Casimir inequalities for the spin-½ Heisenberg asymmetric sawtooth chain

Each cell n ∈ ℤ has spins aₙ and bₙ of length ½ (ħ = 1), and

H = Σₙ [2 aₙ·bₙ + 3 bₙ·aₙ₊₁ + aₙ·aₙ₊₁].

Bound the ground-state energy per cell, e, in exact rationals by adding angular momenta.

Bounds and percentage ranges are rounded outwards (lower ends down, upper ends up). The gap and percentages come from the printed bounds.

Averaged over n, let x = ⟨aₙ·bₙ⟩, y = ⟨bₙ·aₙ₊₁⟩ and z = ⟨aₙ·aₙ₊₁⟩, so that e = 2x + 3y + z. A block here is two groups of spins, with one coupling inside each and one between them. The pairs in a group of total length A add up to [A(A + 1) − Σs(s + 1)]/2, and groups of lengths A ≥ B have a scalar product in [−B(A + 1), AB]. A block's lowest level is a linear inequality on the means, and a linear program combines these.

Single bonds give x ≥ −3/4, y ≥ −3/4 and z ≥ −3/4, so e ≥ −3/2 − 9/4 − 3/4 = −9/2 = −4.5.

Blocks of three spins:
- b₁·(a₁ + a₂) ≥ −½×(1 + 1), so x + y ≥ −1 (the last optimum had −3/2).
- (a₁ + b₁ + a₂)² ≥ 3/4 (spin ½ or more) puts its three pairs' sum at or above (3/4 − 3×3/4)/2, so x + y + z ≥ −3/4 (was −9/4).
Then e = (x + y) + (x + y + z) + y ≥ −1 − 3/4 − 3/4 = −5/2 = −2.5. An optimal point is x = −1/4, y = −3/4, z = 1/4. Such blocks of four, five or six gain nothing in x, y and z alone.

All two-group blocks of up to six among seven consecutive spins (ordered a₁, b₁, a₂, …), with 12 unknowns, stay at −5/2.

From above, take products of blocks in which two groups at full length are coupled to their least total spin. The projection theorem gives the moments, and a bond between blocks has their product. Periods of 1, 2, 3 and 4 cells were searched.
- Single spins, repeated every cell: point a₁ up and b₁ down. Then x = −1/4, y = −1/4 and z = 1/4, so e ≤ −1.
- Pairs, repeated every cell: couple b₁ with a₂ to a singlet, so that ⟨b₁·a₂⟩ = −3/4. Then x = 0, y = −3/4 and z = 0, so e ≤ −9/4 = −2.25.
- Up to five spins: nothing lower was found.

Numerically, weighted clusters of 13 spins certify e ≥ −2.29427 (3 s for the best cluster tried), and a matrix-product state of bond dimension 32 certifies e ≤ −2.29418 (0.6 s). The gap between the rational bounds −5/2 and −9/4 is 0.250, about 11% of |e| ≈ 2.29418. By the numerical bounds, the rational lower bound's own error is 82 to 83% of that gap.

The matrix-product state has x = −0.096, y = −0.728 and z = 0.082 (uncertified). Its excess over −5/2 is the sum of each inequality's slack times its multiplier:

inequality | slack | multiplier | product
x + y ≥ −1 | 0.176 | 1 | 0.176
x + y + z ≥ −3/4 | 0.008 | 1 | 0.008
y ≥ −3/4 | 0.022 | 1 | 0.022

These products, from the rounded means, add up to 0.206.

With coupling J on the z bonds, e = 2x + 3y + Jz. Other blocks then matter too:
- a₂·(a₁ + b₁) ≥ −½×(1 + 1), so y + z ≥ −1.
- a₂·(a₁ + b₁ + a₃) ≥ −½×(3/2 + 1), so y + 2z ≥ −5/4.
- a₂·(a₁ + a₃) ≥ −½×(1 + 1), so z ≥ −1/2.

J | optimal x, y, z | e ≥
0 to 2 | −1/4, −3/4, 1/4 | −11/4 + (1/4)J
2 to 4 | 1/4, −3/4, −1/4 | −7/4 − (1/4)J
4 to 12 | 0, −1/4, −1/2 | −3/4 − (1/2)J